A band-filling lower bound for the attractive Hubbard model on the kagome lattice at n = 1

Spin-½ electrons move on an infinite two-dimensional lattice with sites A, B and C in each cell. Each cell's bonds, with the far end's cell offset in brackets, are A–B, A–C, B–C, B–A(1,0), C–A(0,1), B–C(1,−1). Each site has four bonds.

  H = −Σ_bonds t T_ij + Σ_sites U d_i,

with T_ij = Σ_σ (c†_iσ c_jσ + h.c.), n_i = n_i↑ + n_i↓ and d_i = n_i↑ n_i↓. Here t = 1 and U = −2. There is n = 1 electron per site, and e is the ground-state energy per site. How well does Pauli's principle for the Hubbard operators bound e?

Bounds are rounded outwards (lower ones down, upper ones up). Gaps and percentages come from the printed numbers.

All sites are equivalent, so a ground state averaged over lattice symmetries and spin rotations has ⟨n_iσ⟩ = 1/2. Split c_σ into ξ_σ = c_σ(1 − n_−σ) and η_σ = c_σ n_−σ. Their mean anticommutators are 1/2 and 1/2, with no cross term. On a site Σ_σ η†η = 2d and ξ†η = 0, so for any μ and λ, H − μN is a quadratic form in (ξ, η). Each level ε of the hopping matrix gives it the block [[ε − μ, ε − λ], [ε − λ, ε − μ − 1]]. Since 0 ≤ A†A ≤ {A, A†} for any sum A of these operators, the matching block of occupations lies between 0 and diag(1/2, 1/2). Its least energy f is the sum of the negative eigenvalues of that diagonal matrix times the form's block. They solve E² − τE + D = 0, with τ the product's trace and D its determinant. With both spins,
  e ≥ μ + 2 avg f(ε),
where avg is the mean over the levels.

At wave vector k the levels solve ε³ − (6 + 2 cos k₁ + 2 cos k₂ + 2 cos(k₁ − k₂))ε + 4 + 4 cos k₁ + 4 cos k₂ + 4 cos(k₁ − k₂) = 0. Let w sum the products of t over the walks of j steps from A to each site. By j:
    1: 1 on B(−1,0), C(0,−1), B, C. Σw² = 4.
    2: 4 on A; 1 on A(−1,0), B(−1,0), C(−1,0), B(−1,1), A(0,−1), B(0,−1), C(0,−1), B, C, A(0,1), C(1,−1), A(1,0). Σw² = 28.
    3: 7 on 4 sites; 4 on A; 2 on 10 sites; 1 on 12 sites. Σw² = 264.
    4: 28 on A; 15 on 4 sites; 12 on 4 sites; 11 on 4 sites; 6 on A(−1,1), A(1,−1); 4 on 8 sites; 3 on 4 sites; 2 on A(−1,−1), A(1,1); 1 on 16 sites. Σw² = 3004.
    5: 66 on 4 sites; 60 on A; 36 on 4 sites; 34 on 4 sites; 32 on A(−1,1), A(1,−1); 20 on 8 sites; 17 on 4 sites; 8 on A(−1,−1), A(1,1); 6 on 4 sites; 5 on 8 sites; 4 on 4 sites; 2 on 10 sites; 1 on 12 sites. Σw² = 37824.
    6: 264 on A; 196 on 4 sites; 152 on 4 sites; 139 on 4 sites; 112 on A(−1,1), A(1,−1); 79 on 8 sites; 63 on 4 sites; 44 on A(−1,−1), A(1,1); 32 on 4 sites; 29 on 8 sites; 24 on 4 sites; 12 on A(−2,2), A(2,−2); 11 on 8 sites; 7 on 8 sites; 5 on 4 sites; 3 on 4 sites; 2 on 8 sites; 1 on 16 sites. Σw² = 502784.
The moment M_j = avg ε^j is (−1)^j w at the start, and M_2j = Σw². These and longer walks give M_1 = 0, M_2 = 4, M_3 = −4, M_4 = 28, M_5 = −60, M_6 = 264, M_7 = −784 and M_8 = 3004.

A site's |t| add up to 4, so x = ε/4 lies in [−1, 1], and any polynomial p(x) ≤ f there gives a bound. It suffices that p ≤ 0, p ≤ τ and p² − τp + D ≥ 0, which exact root isolation confirms. The mean of x^j is M_j/4^j, shown rounded where it is long.
  μ = −0.5, λ = 0: τ = ε, D = −0.0625, p = −1.941x² + 2x − 0.546, and −0.5 + 2(−0.546 − 1.941 × 0.25) gives e ≥ −2.5625.
  μ = 0.2, λ = 0.8: τ = ε − 0.7, D = 0.05ε − 0.1, p = −0.76x⁴ − 1.975x³ − 1.841x² + 3.25x − 0.89, and 0.2 + 2(−0.89 − 1.841 × 0.25 − 1.975 × (−0.0625) − 0.76 × 0.10938) gives e ≥ −2.4199.
  μ = 0.2, λ = 0.8: τ = ε − 0.7, D = 0.05ε − 0.1, p = 0.929x⁶ + 1.718x⁵ − 0.342x⁴ − 2.658x³ − 2.108x² + 3.322x − 0.862, and 0.2 + 2(−0.862 − 2.108 × 0.25 − 2.658 × (−0.0625) − 0.342 × 0.10938 + 1.718 × (−15/256) + 0.929 × 33/512) gives e ≥ −2.4022.
For the last, with each entry rounded from its exact value:
ε | τ | D | roots | f | p
−4 | −4.700 | −0.300 | −4.763, 0.063 | −4.763 | −4.765
−3 | −3.700 | −0.250 | −3.766, 0.066 | −3.766 | −3.768
−2 | −2.700 | −0.200 | −2.772, 0.072 | −2.772 | −2.778
−1 | −1.700 | −0.150 | −1.784, 0.084 | −1.784 | −1.786
0 | −0.700 | −0.100 | −0.822, 0.122 | −0.822 | −0.862
1 | 0.300 | −0.050 | −0.119, 0.419 | −0.119 | −0.204
2 | 1.300 | 0 | 0, 1.300 | 0 | −0.013
3 | 2.300 | 0.050 | 0.022, 2.278 | 0 | −0.213
4 | 3.300 | 0.100 | 0.031, 3.269 | 0 | −0.001

Upper bounds come from trial states. Uncorrelated sites, filled at random so as to minimize just the on-site terms, have energy −1. A BCS state (on-site pair amplitudes up to 0.11) gives e ≤ −2.2322. Separate strips holding 8/9 of the bonds, in matrix-product states of bond dimension 50, give e ≤ −2.1109. A gap is the distance from a lower bound to −2.2322, relative to the energy −1 + 2.2322 = 1.2322 gained over the uncorrelated sites.

Higher degrees use longer walks:
highest degree allowed | μ | λ | lower bound | gap | seconds
2 | −0.5 | 0 | −2.5625 | 27% | 0.1
4 | 0.2 | 0.8 | −2.4199 | 15% | 0.1
6 | 0.2 | 0.8 | −2.4022 | 14% | 0.1
8 | −0.06 | 0.46 | −2.3534 | 9.8% | 0.2
12 | −0.02 | 0.49 | −2.3470 | 9.3% | 0.3
16 | −0.06 | 0.47 | −2.3441 | 9.1% | 0.3
24 | −0.05 | 0.48 | −2.3433 | 9.0% | 0.8

Bounding the two parts of H separately gives −1.7350 for the free band (at degree 24) and −1 for the on-site term, or −2.7350 together, a gap of 41%. The table's last row closes 78% of that. With λ = μ, so that no multiple of ξ†η = 0 is added to H − μ Σ c†c, degree 24 gives −2.5346 in place of −2.3433.

Anderson's bound instead spreads one cell of H − μN over equivalent terms of an operator h on the sites A01 B01 C01 A02 C10 A11, numbered from 1, and takes its lowest level over all particle numbers. Sites are named by position, so B10 is site B of cell (1,0). The best weights, at μ = −0.44, round to
  h = −1.49 T_12 − 0.63 T_13 − 1.56 T_23 − 2.09(T_25 + T_26)/2 − 0.15 T_34 − 0.08 T_56 − 0.65 d_1 − 4.41 d_2 − 0.98 d_3 + 0.04 d_4 − 0.11 n_1 + 1.58 n_2 − 0.01 n_3 + 0.03 n_4 − 0.17(n_5 + n_6)/2.
With 0, 1, 2, … electrons the lowest levels are about 0.00, −2.31, −5.50, −5.89, −6.348, −6.353, −6.358, −6.357, −6.360, −6.22, −6.10, −4.33, −3.36. The proved minimum gives e ≥ [−6.3605 − 0.44 × 3]/3 ≥ −2.5602. A separate certificate, not shown, has less rounded coefficients, and its own minimum over all particle numbers gives −2.5573.
Below, U varies, and new upper bounds are from mean-field states.
U | separate parts | degree 24 | cluster | upper bound
−0.5 | −1.9850 | −1.8687 | −2.1290 | −1.8536
−1 | −2.2350 | −2.0153 | −2.2653 | −1.9786
−2 | −2.7350 | −2.3433 | −2.5573 | −2.2322
−4 | −3.7350 | −3.0857 | −3.2105 | −2.8454
−8 | −5.7350 | −4.7626 | −4.7516 | −4.4777
The cluster beats the degree-24 bound at U = −8.

Result: −2.3433 ≤ e ≤ −2.2322, a gap of 9.0%. The lower bound comes from band filling at degree 24, by a separate certificate that is not shown.